Testing a bound from the variance for a quartic-plus-sextic potential on the line

(a) A particle on the line has H = −d²/dx² + V with V = x⁶ − x⁴/2 (ħ²/2m = 1). E₀ is its lowest energy. The ground state has no node, so work among even states. By symmetry all formulas are written for x > 0. The state ψ = φ = e^(−x²) has mean energy η and variance σ². Let C = η − σ²/8, which is Temple's formula with the gap above φ in the harmonic problem whose lowest state is φ. Prove or refute the claim E₀ ≥ C.
(b) As in (a), with V = x⁶ − 2x⁴.

Bounds are rounded outwards (lower ones down, upper ones up), energy variances are rounded up, and in the proof C is rounded towards E₀. Percentages come from the rounded numbers as printed.

(a) For ψ = φ = e^(−x²), (H − 2)ψ = (x⁶ − x⁴/2 − 4x²)φ. Averaging over the normalized φ², ⟨xⁿ⁺²⟩/⟨xⁿ⟩ = (n + 1)/4, so ⟨x²⟩ = 1/4, ⟨x⁴⟩ = 3/16, ⟨x⁶⟩ = 15/64, ⟨x⁸⟩ = 105/256, ⟨x¹⁰⟩ = 945/1024 and ⟨x¹²⟩ = 10395/4096. Then
  (ψ, (H − 2)ψ) = ⟨x⁶ − x⁴/2 − 4x²⟩ = 15/64 − 3/32 − 1 = −55/64
  ‖(H − 2)ψ‖² = ⟨x¹² − x¹⁰ − 31x⁸/4 + 4x⁶ + 16x⁴⟩ = 10395/4096 − 945/1024 − 3255/1024 + 15/16 + 3 = 9723/4096
so η = 2 − 55/64 = 73/64 and σ² = 9723/4096 − (55/64)² = 3349/2048. So C = 73/64 − (3349/2048)/8 = 15339/16384 < 0.937. Temple's inequality would need a proof that the rest of the spectrum in this sector lies above 73/64 + 8 = 585/64.

Let E₁ be the next level in this sector. The harmonic potential V₀ = 4x² has levels eₙ = 2(4n + 1). Since
  V − V₀ + 31/8 = x⁶ − x⁴/2 − 4x² + 31/8 = (x² − 4/3)²(x² + 13/6) + 5/216 ≥ 0
min–max gives E₁ ≥ 10 − 31/8 = 49/8. If E₁ ≥ ρ, then (H − E₀)(H − ρ) ≥ 0, so a state of mean energy η₁ < ρ and variance σ₁² gives Temple's bounds η₁ − σ₁²/(ρ − η₁) ≤ E₀ ≤ η₁.

For ψ = (1 + x²)φ with φ = e^(−3x²/2), (H − 1)ψ = (x⁸ + x⁶/2 − 19x⁴/2 + 5x²)φ. Averaging over the normalized φ², ⟨xⁿ⁺²⟩/⟨xⁿ⟩ = (n + 1)/6, so ⟨x²⟩ = 1/6, ⟨x⁴⟩ = 1/12, ⟨x⁶⟩ = 5/72, ⟨x⁸⟩ = 35/432, ⟨x¹⁰⟩ = 35/288, ⟨x¹²⟩ = 385/1728, ⟨x¹⁴⟩ = 5005/10368 and ⟨x¹⁶⟩ = 25025/20736. Then
  ‖ψ‖² = ⟨x⁴ + 2x² + 1⟩ = 1/12 + 1/3 + 1 = 17/12
  (ψ, (H − 1)ψ) = ⟨x¹⁰ + 3x⁸/2 − 9x⁶ − 9x⁴/2 + 5x²⟩ = 35/288 + 35/288 − 5/8 − 3/8 + 5/6 = 11/144
  ‖(H − 1)ψ‖² = ⟨x¹⁶ + x¹⁴ − 75x¹²/4 + x¹⁰/2 + 381x⁸/4 − 95x⁶ + 25x⁴⟩ = 25025/20736 + 5005/10368 − 9625/2304 + 35/576 + 4445/576 − 475/72 + 25/12 = 8045/10368
so η₁ = 1 + (11/144)/(17/12) = 215/204 and σ₁² = (8045/10368)/(17/12) − (11/204)² < 0.545. Thus E₀ ≥ 215/204 − 0.545/(49/8 − 215/204) > 0.946. That exceeds C, so the claim is true here.

So 0.946 ≤ E₀ ≤ 1.054, a gap of 10% of the zero-point energy (1.03). Numerically (uncertified) E₀ ≈ 1.0124. On the same scale the lower bound misses it by 6.4%, and the upper by 4.0%. C ≈ 0.9362 lies below the numerical E₀ by 7.4% of that scale. The next level in this sector is near 8.37, against η ≈ 1.14.

(b) For ψ = φ = e^(−x²), (H − 2)ψ = (x⁶ − 2x⁴ − 4x²)φ. Averaging over the normalized φ², ⟨xⁿ⁺²⟩/⟨xⁿ⟩ = (n + 1)/4, so ⟨x²⟩ = 1/4, ⟨x⁴⟩ = 3/16, ⟨x⁶⟩ = 15/64, ⟨x⁸⟩ = 105/256, ⟨x¹⁰⟩ = 945/1024 and ⟨x¹²⟩ = 10395/4096. Then
  (ψ, (H − 2)ψ) = ⟨x⁶ − 2x⁴ − 4x²⟩ = 15/64 − 3/8 − 1 = −73/64
  ‖(H − 2)ψ‖² = ⟨x¹² − 4x¹⁰ − 4x⁸ + 16x⁶ + 16x⁴⟩ = 10395/4096 − 945/256 − 105/64 + 15/4 + 3 = 16203/4096
so η = 2 − 73/64 = 55/64 and σ² = 16203/4096 − (73/64)² = 5437/2048. So C = 55/64 − (5437/2048)/8 = 8643/16384 > 0.527. Temple's inequality would need a proof that the rest of the spectrum in this sector lies above 55/64 + 8 = 567/64.

Take ψ = (1 + x²)φ with φ = e^(−x²), so that ψ′/φ = −2x³. Averaging over the normalized φ², ⟨xⁿ⁺²⟩/⟨xⁿ⟩ = (n + 1)/4, so ⟨x²⟩ = 1/4, ⟨x⁴⟩ = 3/16, ⟨x⁶⟩ = 15/64 and ⟨x¹⁰⟩ = 945/1024. Then
  norm = ⟨x⁴ + 2x² + 1⟩ = 3/16 + 1/2 + 1 = 27/16
  kinetic = ⟨4x⁶⟩ = 15/16
  potential = ⟨x¹⁰ − 3x⁶ − 2x⁴⟩ = 945/1024 − 45/64 − 3/8 = −159/1024
and E₀ ≤ (15/16 − 159/1024)/(27/16) = 89/192 < 0.464. That is less than C, so the claim is false.

A valid lower bound. For real W(x), integrating ‖ψ′ + Wψ‖² by parts gives H = A†A + U, with A = d/dx + W and U = V + W′ − W² (W(0) = 0 leaves no boundary term). As A†A ≥ 0, E₀ ≥ inf U, and a number lies under U if the difference can be written with no negative term. With W = kx³ + bx² + ax, U = (1 − k²)x⁶ − 2bkx⁵ − (2ak + b² + 2)x⁴ − 2abx³ + (3k − a²)x² + 2bx + a, and inf U is largest near a = 0.549, b = −0.829 and k = 1.00. For W = 15x³/16 − 3x²/4 + x/2,
  W′ = 45x²/16 − 3x/2 + 1/2 and W² = 225x⁶/256 − 45x⁵/32 + 3x⁴/2 − 3x³/4 + x²/4
  U = 31x⁶/256 + 45x⁵/32 − 7x⁴/2 + 3x³/4 + 41x²/16 − 3x/2 + 1/2
  U − 13/50 = (x − 6/5)²[(x − 1/3)²(31x²/256 + 3413x/1920 + 3/2) + 239x²/3840 + 667x/17280] + 3x⁴/400 + 71x³/9000 ≥ 0
so E₀ ≥ 13/50 = 0.26.

So 0.260 ≤ E₀ ≤ 0.464, a gap of 13% of the zero-point energy (1.57). Numerically (uncertified) E₀ ≈ 0.3853. On the same scale the lower bound misses it by 8.0%, and the upper by 5.0%. C ≈ 0.5275 lies above the numerical E₀ by 9.1% of that scale. The next level in this sector is near 5.73, against η ≈ 0.859.